A donor and its image at an impenetrable interface

Let r₁ and r₂ be the distances from z = −1 and z = 1 on the axis. An electron is kept to z > 0, with ψ = 0 on the boundary and H = −½∇² + 0.25/r₁ − 1/r₂ (its own image is neglected), in effective atomic units. Enclose E, the lowest level with L_z = 0, in the 3D continuum.

Bounds are rounded outwards (lower ones down, upper ones up), as are the least and greatest ratios before they are added. Gaps come from the printed numbers.

Removing the wall and the repulsion gives E ≥ −1/2.

With ξ, η = (r₁ ± r₂)/2 and ψ = f(ξ)g(η), 2r₁r₂(H − ε)ψ/ψ = α(ξ) + β(η), where
  αf = (1 − ξ²)f″ − 2ξf′ − (2εξ² + 1.5ξ)f,
  βg = (η² − 1)g″ + 2ηg′ + (2εη² − 2.5η)g.
For positive f and g that vanish at the wall, min α + min β ≥ 0 proves E ≥ ε, and max α + max β ≤ 0 proves E ≤ ε, since (H − ε)ψ/ψ then has one sign (Barta). Write ε = −p²/2. Put t = (ξ − 1)/(ξ + 1) in f and η = 1 − t in g, with derivatives in t from now on. The form f = e^(−pξ)(ξ + 1)^σ u(t), with σ = 0.75/p − 1, keeps α bounded. When a quotient's numerator and denominator are expanded in t^j(1 − t)^(n − j), it is a weighted mean of the ratios of their coefficients.

At p = 0.677:
  458329αu = −(458329t − 916658t² + 458329t³)u″ − (458329 − 2058970.932t + 359487t²)u′ + (93728.438241 − 5329t)u,
  u = 1,
  α = (93728.438241 − 5329t)/458329,
  with ratios 93728.438241/458329 ≈ 0.20450, 88399.438241/458329 ≈ 0.19287.
  βg = −(2t − t²)g″ − (2 − 2t)g′ − (2.958329 − 3.416658t + 0.458329t²)g, and a finite β needs g″(1) = 0,
  g = (1 − t)(125 − 48t + 22t² − 4t³ + 6t⁴ − 4t⁵ + 2t⁶) = 125 − 173t + 70t² − 26t³ + 10t⁴ − 10t⁵ + 6t⁶ − 2t⁷,
  β = (−23.791125 + 9.082042t + 41.626053t² − 195.000416t³ + 354.500156t⁴ − 301.83342t⁵ + 89.666736t⁶ + 8.666632t⁷ − 0.916658t⁸)/(125 − 48t + 22t² − 4t³ + 6t⁴ − 4t⁵ + 2t⁶),
  with ratios −23.791125/125 ≈ −0.19033, −181.246958/952 ≈ −0.19039, −560.951153/3186 ≈ −0.17607, −1086.824216/6120 ≈ −0.17759, −1343.618409/7386 ≈ −0.18191, −1015.747426/5740 ≈ −0.17696, −489.874571/2808 ≈ −0.17446, −151.5/792 ≈ −0.19129, −18/99 ≈ −0.18182.
Since 0.1928 − 0.1913 > 0, E ≥ −0.22917.

At p = 0.669:
  49729αu = −(49729t − 99458t² + 49729t³)u″ − (49729 − 220490.804t + 37687t²)u′ + (8179.662969 − 729t)u,
  u = 1,
  α = (8179.662969 − 729t)/49729,
  with ratios 8179.662969/49729 ≈ 0.1645, 7450.662969/49729 ≈ 0.1498.
  βg = −(2t − t²)g″ − (2 − 2t)g′ − (2.947561 − 3.395122t + 0.447561t²)g,
  g = (1 − t)(91 − 35t + 15t² + t⁴ − t⁵ + t⁶) = 91 − 126t + 50t² − 15t³ + t⁴ − 2t⁵ + 2t⁶ − t⁷,
  β = (−16.228051 + 12.120737t − 33.770736t² + 24.591465t³ + 68.339024t⁴ − 119.657317t⁵ + 49.209756t⁶ + 3.842683t⁷ − 0.447561t⁸)/(91 − 35t + 15t² + t⁴ − t⁵ + t⁶),
  with ratios −16.228051/91 ≈ −0.1783, −117.703671/693 ≈ −0.1698, −403.311005/2318 ≈ −0.1740, −832.26833/4451 ≈ −0.1870, −1027.002466/5371 ≈ −0.1912, −760.346352/4174 ≈ −0.1822, −360.224392/2042 ≈ −0.1764, −108/576 ≈ −0.1875, −12/72 ≈ −0.1667.
Since 0.165 − 0.166 < 0, E ≤ −0.22378.

Polynomials fitted to flatten α and β do better, and are checked exactly. Numerical solutions guide the fits and each ε. The ranges are taken at ε ≈ E, and gaps are relative to the free level's binding 1/2 for charge 1. Degree 2 was dropped as too coarse.
degree | range of α | range of β | lower | upper | relative gap | seconds
3 | 1.1e-5 | 0.51 | −0.269 | −0.181 | 0.18 | 0.1
4 | 1.8e-6 | 0.17 | −0.240 | −0.212 | 0.056 | 0.1
6 | 7.3e-8 | 0.0070 | −0.2270 | −0.2258 | 0.0024 | 0.1
8 | 4.1e-9 | 2.7e-4 | −0.226467 | −0.226422 | 9.0e-5 | 0.1
11 | 8.1e-11 | 1.9e-6 | −0.22644508 | −0.22644477 | 6.2e-7 | 0.2
α and β approach the separation constants 0.1812 and −0.1812 (uncertified).

Varying the nucleus's z:
nucleus's z | lower | upper
0.7 | −0.14686 | −0.14685
0.9 | −0.19862 | −0.19861
1 | −0.22645 | −0.22644
1.4 | −0.32250 | −0.32249